Sturm sequences for eight bosons that pair into molecules

Atoms a and molecules b are bosons with a†a + 2b†b = 8, and H = Ub†²b² + δb†b + g(b†a² + h.c.). Enclose the two lowest levels E₀ and E₁ for
  (a) U = 2, δ = −6, g = 1
  (b) U = 2, δ = 4, g = 1
  (c) U = −2, δ = −3, g = 1
  (d) U = 1, δ = 1, g = 3

Bounds are rounded outwards (lower ones down, upper ones up), and square roots are rounded up. Percentages come from the rounded numbers as printed, and are rounded up.

(a) In the states with k molecules, for k = 0 to 4, H is tridiagonal, and the squared element from k to k + 1 is cₖ = g²(k + 1)(8 − 2k)(7 − 2k). The diagonal is d = (0, −6, −8, −6, 0), and c = (56, 60, 36, 8). With √c ≤ (7.5, 7.8, 6, 2.9), Gershgorin gives E₀ ≥ −21.8. Gaussian elimination writes H − E as a sum of squares, weighted by the pivots q₀ = d₀ − E and qₖ₊₁ = dₖ₊₁ − E − cₖ/qₖ. By Sylvester's law of inertia, as many are negative as there are levels below E. They are exact fractions, shown rounded:
E | pivots (rounded) | levels below E
−18 | 18.00, 8.89, 3.25, 0.92, 9.33 | 0
−17.9 | 17.90, 8.77, 3.06, 0.13, −41.79 | 1
−8.9 | 8.90, −3.39, 18.59, 0.96, 0.59 | 1
−8.8 | 8.80, −3.56, 17.64, 0.76, −1.74 | 2
So −18 < E₀ < −17.9 and −8.9 < E₁ < −8.8. E₁ − E₀ is 9.1 to within 1.1%.

(b) The diagonal is d = (0, 4, 12, 24, 40), and c = (56, 60, 36, 8). With √c ≤ (7.5, 7.8, 6, 2.9), Gershgorin gives E₀ ≥ −11.3.
E | pivots (rounded) | levels below E
−7.2 | 7.20, 3.42, 1.67, 9.61, 46.37 | 0
−7.1 | 7.10, 3.21, 0.42, −53.81, 47.25 | 1
4.7 | −4.70, 11.21, 1.95, 0.84, 25.76 | 1
4.8 | −4.80, 10.87, 1.68, −2.25, 38.76 | 2
So −7.2 < E₀ < −7.1 and 4.7 < E₁ < 4.8. E₁ − E₀ is 11.9 to within 0.9%.

(c) The diagonal is d = (0, −3, −10, −21, −36), and c = (56, 60, 36, 8). With √c ≤ (7.5, 7.8, 6, 2.9), Gershgorin gives E₀ ≥ −38.9.
E | pivots (rounded) | levels below E
−36.6 | 36.60, 32.07, 24.73, 14.14, 0.03 | 0
−36.5 | 36.50, 31.97, 24.62, 14.04, −0.07 | 1
−23.8 | 23.80, 18.45, 10.55, −0.61, 0.85 | 1
−23.7 | 23.70, 18.34, 10.43, −0.75, −1.67 | 2
So −36.6 < E₀ < −36.5 and −23.8 < E₁ < −23.7. E₁ − E₀ is 12.8 to within 0.8%.

(d) The diagonal is d = (0, 1, 4, 9, 16), and c = (504, 540, 324, 72). With √c ≤ (22.5, 23.3, 18, 8.5), Gershgorin gives E₀ ≥ −44.8.
E | pivots (rounded) | levels below E
−33 | 33.00, 18.73, 8.17, 2.32, 17.95 | 0
−32.9 | 32.90, 18.58, 7.84, 0.56, −79.22 | 1
−8.3 | 8.30, −51.42, 22.80, 3.09, 1.00 | 1
−8.2 | 8.20, −52.26, 22.53, 2.82, −1.33 | 2
So −33 < E₀ < −32.9 and −8.3 < E₁ < −8.2. E₁ − E₀ is 24.7 to within 0.5%.